Choosing moments to bound the energy of a C₁₂H₁₂ non-Kekulé diradical with one square in the Pariser–Parr–Pople model

The molecule is C₁₂H₁₂, with the SMILES [CH2]C(=C)C(=C)C=CC1=CC([CH2])=C1. Its 12 carbons, numbered in that order, have one π orbital each, and the 12 bonds are 1–2–3, 4–5, 6–7–8–9–10–11, 2–4, 4–6, 8–12 and 10–12. The Hamiltonian is H = −t Σ hᵢⱼ + U Σ nᵢ↑nᵢ↓ + Σ Vᵢⱼ(nᵢ − 1)(nⱼ − 1), where hᵢⱼ = Σσ (c†ᵢσ cⱼσ + h.c.) hops along a bond. Here t = 2.4 eV and U = 11.13 eV. The geometry is idealized as flat, with bonds of 1.4 Å, regular rings, radial bonds from the rings and 120° angles in the chains; 1–2–4–5, 2–4–6–7, 4–6–7–8 and 6–7–8–12 are trans. The last sum has each pair of atoms once. At r Å apart, Vᵢⱼ is the Mataga–Nishimoto form U/(1 + Ur/14.4) rounded to 0.01 eV, which at the shortest distances gives 5.35 eV at 1.40 Å, 4.40 eV at 1.98 Å and 3.87 eV at 2.425 Å.

E₀ is the lowest energy of this finite lattice model with 12 π electrons. Which of eight families of constraints raise a lower bound on it most cheaply?

Bounds are rounded outwards (lower ones down, upper ones up). Unless stated otherwise, gaps and percentages come from the printed numbers.

The Hückel levels are ±5.492, ±4.868, ±3.171, ±2.098, ±0.895 and 0 (twice) eV, so 12 free electrons leave an open shell, with two in the two orbitals at 0 eV, at a total of −33.05 eV. With the interaction, the best determinant found, with Sᶻ = 1, gives E₀ ≤ −18.187 eV, and a Lanczos vector of spin 1 over 853,776 determinants gives E₀ ≤ −20.039 eV. Their difference, 1.852 eV, serves as the correlation energy.

A ground state makes the matrix ⟨A†B⟩ positive semidefinite for A, B in any list of operators, and has ⟨A†(Σnᵢ − 12)⟩ = 0, so the least ⟨H⟩ under these conditions is a lower bound. The first list has 1, cᵢσ, nᵢ, nᵢ↑nᵢ↓, cᵢ↑cᵢ↓, the spins Sᵢ and their adjoints. Averaging over spin rotations and particle–hole conjugation leaves 311 unknown moments, and the bound is −33.050 eV, which up to rounding is no better than dropping the interaction. No state has the optimal moments found. They make atom 2 empty, single and double with probabilities p₀ = 0.000, p₁ = 1.000 and p₂ = 0.000, for which Cauchy–Schwarz limits √(⟨h₁₂⟩² + ⟨h₂₃⟩² + ⟨h₂₄⟩²) to √(8p₁)(√p₀ + √p₂) = 0.00, yet they have √(1.323² + 1.323² + 0.695²) = 2.00.

At atom 2 the equations of motion are
  [c₂↑, H] = −2.4c₁↑ − 2.4c₃↑ − 2.4c₄↑ + 11.13n₂↓c₂↑ + φc₂↑,
  [n₂↓c₂↑, H] = 11.13n₂↓c₂↑ + φn₂↓c₂↑ − 2.4(n₂↓c₁↑ − S⁻₂c₁↓ + c†₁↓c₂↑c₂↓) − 2.4(n₂↓c₃↑ − S⁻₂c₃↓ + c†₃↓c₂↑c₂↓) − 2.4(n₂↓c₄↑ − S⁻₂c₄↓ + c†₄↓c₂↑c₂↓),
where φ = 5.35(n₁ − 1) + 5.35(n₃ − 1) + 5.35(n₄ − 1) + 3.87(n₅ − 1) + … is the potential of the other atoms.
They suggest some of these eight candidates, each taken together with adjoints, spin-rotated images and i ↔ j:
- Hubbard operators: nᵢ↓cᵢ↑ on the 12 atoms
- bond hops: c†ᵢσ cⱼσ′ on the 12 bonds
- spin-dressed electrons: Sᶻᵢcⱼ↑ + S⁻ᵢcⱼ↓ on the 12 bonds
- pair-dressed holes: c†ⱼ↓cᵢ↑cᵢ↓ on the 12 bonds
- spin twists: Sᵢ×Sⱼ on the 12 bonds
- distant pair dressings: c†ₖ↓cᵢ↑cᵢ↓ on the 14 pairs i, k two bonds apart
- three-site density matrices: ρ ⪰ 0 on the 16 connected triples
- stationarity conditions: ⟨[H, A†B]⟩ = 0, true of any eigenstate, for A and B of the form cᵢ↑ or nᵢ↓cᵢ↑

Each round tries every candidate left. The table gives the share of the remaining gap that it closes, and in brackets the moments that it adds. Of those that close at least 2% and a third of the round's largest share, the best per added moment is kept. A row ends when its family is kept. We stop after six rounds. Figures for sets whose bounds aren't printed use unrounded values.

candidate | round 1 | round 2 | round 3 | round 4 | round 5 | round 6
Hubbard operators | 71% (97)
bond hops | 76% (366) | 39% (366)
spin-dressed electrons | 0% (248) | 32% (356) | 48% (340)
pair-dressed holes | 41% (220) | 4% (340) | 9% (308) | 20% (540) | 10% (476)
spin twists | 0% (66) | 0% (66) | 0.4% (198) | 3% (166) | 0.3% (150) | 1% (150)
distant pair dressings | 0% (328) | 17% (460) | 8% (460) | 4% (740) | 14% (676) | 14% (924)
three-site density matrices | 59% (584) | 35% (544) | 39% (464) | 43% (400)
stationarity conditions | 0% (132) | 0% (132) | 0% (132) | 0% (132) | 0% (132) | 0% (132)

round | added | moments | largest block | seconds for the kept set | E₀ ≥ | gap/correlation energy
1 | Hubbard operators | 408 | 24 | 0.09 | −23.806 | 203%
2 | bond hops | 774 | 25 | 0.7 | −22.350 | 125%
3 | spin-dressed electrons | 1114 | 48 | 1.2 | −21.237 | 65%
4 | three-site density matrices | 1514 | 48 | 3.1 | −20.722 | 37%
5 | pair-dressed holes | 1990 | 72 | 5.1 | −20.651 | 33%
6 | distant pair dressings | 2914 | 100 | 15 | −20.566 | 28%

The spin-dressed electrons work together with the Hubbard operators: they raise the bound by under 0.001 eV in round 1, but by 1.191 eV in round 2. Once the Hubbard operators are in, the gain from bond hops falls from 9.844 eV to 1.456 eV. Leaving one family out of the final set multiplies its gap by 1.48 (Hubbard operators), 2.3 (bond hops), 2.2 (spin-dressed electrons), 1.50 (three-site density matrices), 1.11 (pair-dressed holes) and 1.16 (distant pair dressings).

Here are some uncertified moments of the optima found, beside the trial state's. Some spin correlations are left out.

moment | round 1 | round 2 | round 6 | trial state
⟨n₁↑n₁↓⟩ | 0.071 | 0.080 | 0.088 | 0.087
⟨n₂↑n₂↓⟩ | 0.171 | 0.161 | 0.166 | 0.167
⟨n₃↑n₃↓⟩ | 0.071 | 0.081 | 0.088 | 0.088
⟨n₄↑n₄↓⟩ | 0.169 | 0.152 | 0.161 | 0.163
⟨n₅↑n₅↓⟩ | 0.090 | 0.093 | 0.106 | 0.114
⟨h₁₂⟩ | 1.210 | 1.185 | 1.157 | 1.164
⟨h₂₃⟩ | 1.210 | 1.187 | 1.161 | 1.169
⟨h₂₄⟩ | 0.763 | 0.794 | 0.701 | 0.635
⟨h₄₅⟩ | 1.348 | 1.321 | 1.361 | 1.448
⟨h₄₆⟩ | 0.984 | 0.950 | 0.878 | 0.783
⟨S₁·S₂⟩ | – | – | −0.295 | −0.297
⟨S₂·S₃⟩ | – | – | −0.295 | −0.299
⟨S₂·S₄⟩ | – | – | −0.108 | −0.078
⟨S₄·S₅⟩ | – | – | −0.380 | −0.415

The mean occupations per one-electron orbital, each rounded on its own, are:

level | round 1 | round 2 | round 6 | trial state
−5.492 | 1.978 | 1.971 | 1.939 | 1.935
−4.868 | 1.974 | 1.960 | 1.929 | 1.922
−3.171 | 1.931 | 1.918 | 1.889 | 1.876
−2.098 | 1.851 | 1.838 | 1.827 | 1.804
−0.895 | 1.549 | 1.544 | 1.648 | 1.662
0.000 | 1.000 | 1.000 | 1.000 | 1.000
0.895 | 0.451 | 0.456 | 0.352 | 0.338
2.098 | 0.149 | 0.162 | 0.173 | 0.196
3.171 | 0.069 | 0.082 | 0.111 | 0.124
4.868 | 0.026 | 0.040 | 0.071 | 0.078
5.492 | 0.022 | 0.029 | 0.061 | 0.065

With the multipliers checked in interval arithmetic, the families kept give −20.566 ≤ E₀ ≤ −20.039 eV. For the plain Hubbard model on the same graph, in units of t, here is the bracket with the first list and Hubbard operators, and the share of it that one more family closes.

model | Hubbard, U = 1t | Hubbard, U = 2t | Hubbard, U = 4t
E₀ ≤ | −11.262 | −9.228 | −6.411
E₀ ≥ | −11.598 | −9.951 | −7.623
bond hops | 2% | 4% | 5%
spin-dressed electrons | 64% | 61% | 58%
pair-dressed holes | 9% | 8% | 6%
spin twists | 0% | 0% | 0%
distant pair dressings | 18% | 9% | 3%
three-site density matrices | 44% | 33% | 31%
stationarity conditions | 0% | 0% | 0%